Free fermions in disguise: an open chain of ten spins with multi-spin terms

Each site has a spin ½ with Pauli matrices X, Y, Z, and a string is a product of these. Enclose the lowest eigenvalue E₀ of
  (a) H = −2X₁ − 2Z₁X₂ − Z₁Z₂X₃ − Z₁Z₂Z₃X₄ − 2Z₃Z₄X₅ − Z₄Z₅X₆ − 2Z₄Z₅Z₆X₇ − 2Z₅Z₆Z₇X₈ − 2Z₇Z₈X₉ − 2Z₇Z₈Z₉X₁₀
  (b) H = −2X₁ − 2Z₁X₂ − 2Z₁Z₂X₃ − 2Z₁Z₂Z₃X₄ − Z₃Z₄X₅ − Z₄Z₅X₆ − 2Z₄Z₅Z₆X₇ − 2Z₅Z₆Z₇X₈ − 2Z₇Z₈X₉ − Z₇Z₈Z₉X₁₀
  (c) H = −X₁ − Z₁X₂ − Z₁Z₂X₃ − Z₁Z₂Z₃X₄ − Z₃Z₄X₅ − Z₄Z₅X₆ − Z₄Z₅Z₆X₇ − Z₅Z₆Z₇X₈ − Z₇Z₈X₉ − Z₇Z₈Z₉X₁₀

Bounds, including intermediate ones, are rounded outwards (lower ones down, upper ones up). Percentages come from the rounded numbers as printed.

(a) A sum Σ aP of mutually anticommuting strings squares to Σ a², so it is at least −√(Σ a²). Splitting the terms into such groups,
  −2X₁ − 2Z₁X₂ − Z₁Z₂X₃ − Z₁Z₂Z₃X₄ ≥ −√(4 + 4 + 1 + 1) = −√10
  −2Z₃Z₄X₅ − Z₄Z₅X₆ ≥ −√(4 + 1) = −√5
  −2Z₄Z₅Z₆X₇ − 2Z₅Z₆Z₇X₈ − 2Z₇Z₈X₉ − 2Z₇Z₈Z₉X₁₀ ≥ −√(4 + 4 + 4 + 4) = −4
and E₀ ≥ −4 − √5 − √10 ≥ −9.3984.

Among earlier terms, the j-th anticommutes with just those from number k on, where k = 1, 1, 1, 3, 4, 4, 5, 7, 7 for j = 2 to 10. As k never falls, the anticommutation graph is a unit interval graph, with no claw and no chordless cycle beyond triangles. By the theorem of Fendley and of Elman, Chapman and Flammia, the levels are then all the sums Σ ±ε, where the 1/ε² are the roots of Q(u), the sum over commuting subsets of terms of Π(−u·coefficient²). Let Qⱼ be Q for the first j terms. A subset either omits the j-th term or omits its neighbours. From Q₀ = 1,
  Q₁ = Q₀ − 4uQ₀ = 1 − 4u
  Q₂ = Q₁ − 4uQ₀ = 1 − 8u
  Q₃ = Q₂ − uQ₀ = 1 − 9u
  Q₄ = Q₃ − uQ₀ = 1 − 10u
  Q₅ = Q₄ − 4uQ₂ = 1 − 14u + 32u²
  Q₆ = Q₅ − uQ₃ = 1 − 15u + 41u²
  Q₇ = Q₆ − 4uQ₃ = 1 − 19u + 77u²
  Q₈ = Q₇ − 4uQ₄ = 1 − 23u + 117u²
  Q₉ = Q₈ − 4uQ₆ = 1 − 27u + 177u² − 164u³
  Q₁₀ = Q₉ − 4uQ₆ = 1 − 31u + 237u² − 328u³
So x = ε² is a root of x³ − 31x² + 237x − 328:
  1.33 < ε < 1.34, where it goes from about −0.24 to 3.4
  3.04 < ε < 3.05, where it goes from about 3.9 to −0.93
  4.46 < ε < 4.47, where it goes from about −9.0 to 8.2

Hence E₀ ≥ −1.34 − 3.05 − 4.47 = −8.86 and E₀ ≤ −8.830, with a gap of at least 2.66 to the next distinct level. Numerically (uncertified) E₀ ≈ −8.8440, so the first bound was 6.3% too low.

(b) Grouping the terms,
  −2X₁ − 2Z₁X₂ − 2Z₁Z₂X₃ − 2Z₁Z₂Z₃X₄ ≥ −√(4 + 4 + 4 + 4) = −4
  −Z₃Z₄X₅ − Z₄Z₅X₆ ≥ −√(1 + 1) = −√2
  −2Z₄Z₅Z₆X₇ − 2Z₅Z₆Z₇X₈ − 2Z₇Z₈X₉ − Z₇Z₈Z₉X₁₀ ≥ −√(4 + 4 + 4 + 1) = −√13
and E₀ ≥ −4 − √2 − √13 ≥ −9.0198.

From Q₀ = 1,
  Q₁ = Q₀ − 4uQ₀ = 1 − 4u
  Q₂ = Q₁ − 4uQ₀ = 1 − 8u
  Q₃ = Q₂ − 4uQ₀ = 1 − 12u
  Q₄ = Q₃ − 4uQ₀ = 1 − 16u
  Q₅ = Q₄ − uQ₂ = 1 − 17u + 8u²
  Q₆ = Q₅ − uQ₃ = 1 − 18u + 20u²
  Q₇ = Q₆ − 4uQ₃ = 1 − 22u + 68u²
  Q₈ = Q₇ − 4uQ₄ = 1 − 26u + 132u²
  Q₉ = Q₈ − 4uQ₆ = 1 − 30u + 204u² − 80u³
  Q₁₀ = Q₉ − uQ₆ = 1 − 31u + 222u² − 100u³
So x = ε² is a root of x³ − 31x² + 222x − 100:
  0.69 < ε < 0.7, where it goes from about −1.2 to 1.5
  3.19 < ε < 3.2, where it goes from about 2.7 to −3.6
  4.5 < ε < 4.51, where it goes from about −13 to 5.3

Hence E₀ ≥ −0.7 − 3.2 − 4.51 = −8.41 and E₀ ≤ −8.380, with a gap of at least 1.38 to the next distinct level. Numerically E₀ ≈ −8.3960, so the first bound was 7.4% too low.

(c) Grouping the terms,
  −X₁ − Z₁X₂ − Z₁Z₂X₃ − Z₁Z₂Z₃X₄ ≥ −√(1 + 1 + 1 + 1) = −2
  −Z₃Z₄X₅ − Z₄Z₅X₆ ≥ −√(1 + 1) = −√2
  −Z₄Z₅Z₆X₇ − Z₅Z₆Z₇X₈ − Z₇Z₈X₉ − Z₇Z₈Z₉X₁₀ ≥ −√(1 + 1 + 1 + 1) = −2
and E₀ ≥ −4 − √2 ≥ −5.4143.

From Q₀ = 1,
  Q₁ = Q₀ − uQ₀ = 1 − u
  Q₂ = Q₁ − uQ₀ = 1 − 2u
  Q₃ = Q₂ − uQ₀ = 1 − 3u
  Q₄ = Q₃ − uQ₀ = 1 − 4u
  Q₅ = Q₄ − uQ₂ = 1 − 5u + 2u²
  Q₆ = Q₅ − uQ₃ = 1 − 6u + 5u²
  Q₇ = Q₆ − uQ₃ = 1 − 7u + 8u²
  Q₈ = Q₇ − uQ₄ = 1 − 8u + 12u²
  Q₉ = Q₈ − uQ₆ = 1 − 9u + 18u² − 5u³
  Q₁₀ = Q₉ − uQ₆ = 1 − 10u + 24u² − 10u³
So x = ε² is a root of x³ − 10x² + 24x − 10:
  0.72 < ε < 0.73, where it goes from about −0.11 to 0.10
  1.69 < ε < 1.7, where it goes from about 0.27 to −0.023
  2.56 < ε < 2.57, where it goes from about −0.74 to 0.41

Hence E₀ ≥ −0.73 − 1.7 − 2.57 = −5 and E₀ ≤ −4.970, with a gap of at least 1.44 to the next distinct level. Numerically E₀ ≈ −4.9908, so the first bound was 8.5% too low.